Error bounds on the occupation of 3a₂″ in GeH₃⁺

GeH₃⁺ is trigonal planar, in the yz plane with one bond along z. It has Ge–H = 1.53 Å. Ĥ is the Coulomb Hamiltonian of 6 electrons (28 more are frozen) in 7 orbitals: 5a₁′² 4e′⁴ of Hartree–Fock (RHF) in cc-pVDZ, and the 4 virtual combinations closest to the STO-3G space. Its rounded integrals define a finite-basis problem, not the continuum one. Energies are in mEh, with totals counted from E(RHF) = −2076.761 Eh. The Fock levels are 5a₁′ −987 (64% on Ge), 4e′ −751 (55% on H), 3a₂″ −181 (100% on Ge), 6a₁′ 22 (65% on H) and 5e′ 203 (56% on Ge). Percentages are uncertified weights of orbitals on sets of like atoms and, below, of vectors in excitations i → a of the RHF determinant (only the largest are listed).

ψ is the lowest of 152 ¹A₁ states (in C₂v), and A is the occupation of 3a₂″, the number of electrons in that orbital. Operators are projected on these states. Atomic orbitals are the valence STO-3G functions, projected on the active orbitals and Löwdin-orthogonalized. Enclose ⟨A⟩ in ψ from the means E, a and standard deviations σ, Δ of Ĥ, A in trial states φ: the normalized Møller–Plesset wavefunctions through a given order. A sharp floor under the second level may be used. Bounds are rounded outwards. Widths are taken from the printed bounds; other table entries, intermediate steps and diagnostics use unrounded values.

As an exception, ratios quoted in the text come from the printed numbers. Bounds on sin θ are rounded up, and the worst-case cos θ down.

The one-electron matrix of A has the rounded eigenvalues 0 (×6), 1. Filling the unrounded ones from either end with 3 pairs gives A₋ = 0 ≤ A ≤ A₊ = 2. The determinant is an eigenstate of A, with Δ = 0, and its σ² = 236² is 26% 4e′² → 5e′², 24% 5a₁′ 4e′ → 6a₁′ 5e′ and 16% 4e′² → 6a₁′ 5e′. The second ¹A₁ level (61% 4e′ → 6a₁′), rounded down, is β = 442. A verified Cholesky factorization of Ĥ − β plus a rank-one term proves that only ψ lies below it (this step needs the whole matrix, and is not timed below).

Write ψ = φ cos θ + χ sin θ, with χ ⊥ φ. Any admixture of levels above β adds to the spread of φ's energy, so (Temple, Eckart) tan θ ≤ σ/(β − E), which for order 1 is 88.86/(442 + 40.3): at worst, sin θ = 0.1812 and cos θ = 0.9834. If B ⪰ 0 has mean b in φ, Cauchy–Schwarz gives ⟨B⟩ ≥ ⟨ψ|B|φ⟩²/b ≥ (b cos θ − Δ sin θ)²/b for a positive bracket (Weinhold). Here a = 0.004 and Δ = 0.08611. For B = A the bracket is 0.004×0.9834 − 0.08611×0.1812 = −0.012, which adds nothing to A₋. For B = 2 − A the bracket is 1.996×0.9834 − 0.08611×0.1812 = 1.947, so ⟨A⟩ ≤ 2 − 1.947²/1.996 ≈ 0.10.

The same steps for each trial state, with the milliseconds taken to find it, give:
φ | dimension | ms | E | σ | a | Δ | sin θ ≤ | lower | upper
RHF | 1 | <0.1 | 0.0 | 236 | 0.000 | 0 | 0.471 | A₋ | 0.45
order 1 | 35 | <0.1 | −40.3 | 88.9 | 0.004 | 0.0861 | 0.182 | A₋ | 0.10
order 2 | 130 | 0.1 | −46.1 | 39.5 | 0.006 | 0.106 | 0.0808 | A₋ | 0.036
order 3 | 152 | 0.1 | −47.2 | 18.8 | 0.007 | 0.114 | 0.0385 | A₋ | 0.019
order 4 | 152 | 0.2 | −47.4 | 9.16 | 0.0070 | 0.119 | 0.0188 | 0.0033 | 0.0122
order 6 | 152 | 0.2 | −47.5 | 2.24 | 0.0075 | 0.123 | 0.00458 | 0.0064 | 0.0088
order 8 | 152 | 0.3 | −47.5 | 0.562 | 0.00769 | 0.124 | 0.00115 | 0.00740 | 0.00798

The width at order 8 is 7.5% of 0.00775, the distance from RHF's 0 to the uncertified true 0.00775.

Diagonalization (uncertified) gives E₀ = −47.47 and ⟨A⟩ = 0.007746, and locates the slack. For some of the trial states, the table compares the bound on sin θ that an exact E₀ would allow with the true value, and then shows what the error χ is made of and how much it changes ⟨A⟩:
φ | E − E₀ | Eckart's √((E − E₀)/(β − E₀)) | true sin θ | χ | cosine of χ and (A − a)φ | linear term, sin 2θ ⟨χ, Aφ⟩ | ⟨A⟩ − a
order 1 | 7.2 | 0.13 | 0.083 | 83% doubles | 0.17 | 0.0024 | 0.0040
order 2 | 1.4 | 0.054 | 0.037 | 69% doubles | 0.21 | 0.0016 | 0.0021
order 3 | 0.30 | 0.025 | 0.017 | 58% doubles | 0.27 | 0.0011 | 0.0012
order 4 | 0.070 | 0.012 | 0.0085 | 51% doubles | 0.33 | 0.00065 | 0.00070
order 6 | 0.0042 | 0.0030 | 0.0021 | 44% doubles | 0.39 | 0.00020 | 0.00021

At order 2, the bound on sin θ is 2.2 times the truth: it allows for an error only 489 above E₀, while the root-mean-square excitation is 1070.

With order 8's sin θ ≤ 0.00115, other observables are bounded too:
observable | range | RHF | a | Δ | lower | upper
Ge–H spin correlation, the scalar product of the valence spins on the two atoms, averaged over the 3 such bonds | [−1.25, 0] | −0.3609 | −0.4300 | 0.361 | −0.4309 | −0.4291
valence s population of Ge, the number of electrons in that atomic orbital | [0, 2] | 1.2947 | 1.3102 | 0.658 | 1.3087 | 1.3118

Varying Ge–H, with new orbitals, order 8 gives:
Ge–H | β − E | σ | sin θ ≤ | range | a | Δ | lower | upper
1.30 Å | 594 | 0.303 | 0.000510 | [0, 2] | 0.00621 | 0.111 | 0.00609 | 0.00632
1.53 Å | 489 | 0.562 | 0.00115 | [0, 2] | 0.00769 | 0.124 | 0.00740 | 0.00798
1.80 Å | 341 | 1.25 | 0.00369 | [0, 2] | 0.0107 | 0.146 | 0.0096 | 0.0119
2.10 Å | 206 | 2.79 | 0.0136 | [0, 2] | 0.0160 | 0.178 | 0.0114 | 0.0212
2.40 Å | 115 | 4.87 | 0.0424 | [0, 2] | 0.022 | 0.209 | 0.007 | 0.044

So ⟨A⟩ rises at each step up to 1.80 Å.